A one-particle bond with moving nuclei: masses 30, 30 and 1 and charges 1/2, 1/2 and −1

In the 3D continuum (ħ = 1), three particles with masses 30, 30 and 1 and charges 1/2, 1/2 and −1 have
H = p₁²/60 + p₂²/60 + p₃²/2 + 1/(4r₁₂) − 1/(2r₁₃) − 1/(2r₂₃).
E is the bottom of the spectrum at zero total momentum, with no exchange symmetry imposed.

Final and intermediate bounds are rounded outwards (lower ones down, upper ones up) unless uncertified, with their coefficients and those of P rounded in the safe direction. The gap comes from the printed bounds.

1. Trial states. Any state's mean energy bounds E from above. With R = r₁₂, take ψ² = Rⁿ exp(−r₁₃ − r₂₃ − (b − 1)R). Integrating out particle 3 leaves R the weight (3 + 3R + R²)Rⁿ⁺²e^(−bR), and a factor 1/r₁₃ replaces the bracket by 3 + 3R. Below, the integrals are in units of n!/bⁿ⁺¹. By parts, ψ = e^(−F) has ⟨pᵢ²⟩ = ⟨∇ᵢ²F⟩/2. With ⟨1/r₂₃⟩ = ⟨1/r₁₃⟩, that gives ⟨p₃²⟩ = ⟨1/r₁₃⟩ and ⟨p₁²⟩ = ⟨p₂²⟩ = ⟨2/r₁₃ + 2(b − 1)/R − n/R²⟩/4. The kinetic energy is T = (31/60)⟨1/r₁₃⟩ + (2(b − 1)⟨1/R⟩ − n⟨1/R²⟩)/120, and the net attraction is V = ⟨1/r₁₃⟩ − (1/4)⟨1/R⟩. The best dilation gives −V²/(4T). A scan up to n = 24 suggests the last of these:
n = 0, b = 1.65: the norm is 6/1.65² + 18/1.65³ + 24/1.65⁴ ≈ 9.44886, and ⟨1/r₁₃⟩ ≈ (6/1.65² + 18/1.65³)/9.44886 ≈ 0.65731 and ⟨1/R⟩ ≈ (3/1.65 + 6/1.65² + 6/1.65³)/9.44886 ≈ 0.56702.
So T ≤ 0.34576, V ≥ 0.51555 and E ≤ −0.51555²/(4·0.34576) ≤ −0.19217.
n = 1, b = 2.2: the norm is 18/2.2² + 72/2.2³ + 120/2.2⁴ ≈ 15.60344, and ⟨1/r₁₃⟩ ≈ (18/2.2² + 72/2.2³)/15.60344 ≈ 0.67170, ⟨1/R⟩ ≈ (6/2.2 + 18/2.2² + 24/2.2³)/15.60344 ≈ 0.55758 and ⟨1/R²⟩ ≈ (3 + 6/2.2 + 6/2.2²)/15.60344 ≈ 0.44650.
So T ≤ 0.35448, V ≥ 0.53230 and E ≤ −0.53230²/(4·0.35448) ≤ −0.19983.
n = 5, b = 4.4: the norm is 126/4.4² + 1008/4.4³ + 3024/4.4⁴ ≈ 26.4096, and ⟨1/r₁₃⟩ ≈ (126/4.4² + 1008/4.4³)/26.4096 ≈ 0.69450, ⟨1/R⟩ ≈ (18/4.4 + 126/4.4² + 336/4.4³)/26.4096 ≈ 0.55069 and ⟨1/R²⟩ ≈ (3 + 18/4.4 + 42/4.4²)/26.4096 ≈ 0.35064.
So T ≤ 0.37543, V ≥ 0.55682 and E ≤ −0.55682²/(4·0.37543) ≤ −0.20646.

2. Fixed nuclei, from below. Dropping p₁² and p₂² can only lower E (Brattsev and Epstein). With r₁ and r₂ for r₁₃ and r₂₃, in units of length 2, E is at least 1/4 times the least value of ε + 0.5/R, where ε is the lowest level of h = −∇²/2 − 1/r₁ − 1/r₂ with centres R apart. Put ξ = (r₁ + r₂)/R, η = (r₂ − r₁)/R, x = η² and ψ = (ξ + c)^σ·e^(−pξ)P(x), with σ = 2R/(2p) − 1. Then hψ/ψ + 2p²/R² = (GP/P − f)/(2r₁r₂), where y = 1/(ξ + c),
f = σ[2pc + σ + 1 − 2(p(c² − 1) + cσ)y + (σ − 1)(c² − 1)y²] and GP = (1 − x)(p²P − 2P′ − 4xP″) + 4xP′.
By Barta's inequality, P > 0 and GP ≥ P·max f prove that h is at least −2p²/R². P comes from the power series, and a polynomial is nonnegative on [0, 1] if its coefficients' running sums are.
R = 0.73, p = 0.653: σ = 1.46/1.306 − 1 ≈ 0.11792, and c = 0.94 gives f ≤ 0.2766 − 0.0082y + 0.0122y² ≤ 0.2766 for 0 < y ≤ 1/1.94. P = 1 + 0.0749x has GP − 0.2766P = 0.000009 + 0.0342116941x − 0.0319380341x² ≥ 0. So R²ε ≥ −0.852818.
R = 1.4, p = 1.14: σ = 2.8/2.28 − 1 ≈ 0.22807, and c = 0.9 gives f ≤ 0.749 + 0.006y + 0.034y² ≤ 0.762 for 0 < y ≤ 1/1.9. P = 1 + 0.26x has GP − 0.762P = 0.0176 + 0.400176x − 0.337896x² ≥ 0. So R²ε ≥ −2.5992.
R = 2.8, p = 1.93: σ = 5.6/3.86 − 1 ≈ 0.45078, and c = 0.9 gives f ≤ 2.220 − 0.035y + 0.048y² ≤ 2.22 for 0 < y ≤ 1/1.9. P = 1 + 0.752x + 0.159x² has GP − 2.22P = 0.0009 + 0.0107848x + 0.6181543x² − 0.5922591x³ ≥ 0. So R²ε ≥ −7.4498.

3. Between those distances. R²ε is concave, since in units of R the operator R²h is linear in R. So it lies above its chords, and for U = ε + 0.5/R:
R ≤ 0.50: the united atom gives R²ε ≥ −2R², and U ≥ −1.
0.50 to 0.73: R²ε ≥ 0.267 − 1.534R, so U ≥ 0.267/R² − 1.034/R ≥ −1.002, with the minimum at R ≈ 0.516.
0.73 to 1.4: R²ε ≥ 1.050 − 2.607R, so U ≥ 1.050/R² − 2.107/R ≥ −1.058, with the minimum at R ≈ 0.997.
1.4 to 2.8: R²ε ≥ 2.251 − 3.465R, so U ≥ 2.251/R² − 2.965/R ≥ −0.977, with the minimum at R ≈ 1.52.
R ≥ 2.8: ε rises with R (Lieb and Simon), so U ≥ −7.4498/2.8² ≥ −0.951.
So E ≥ −(1/4)·1.058 = −0.2645.

Result: −0.2645 ≤ E ≤ −0.20646. The gap is 28.1% of the trial state's total binding, 0.20646. The continuum starts with the atom of particles 1 and 3, at −(30/31)·(1/2)²/2 = −15/124. So the system is bound by at least 0.08549, against 0.07120 from n = 0. The exact fixed-nucleus curve, which guided each R and p, would give −0.238 as the lower bound (uncertified).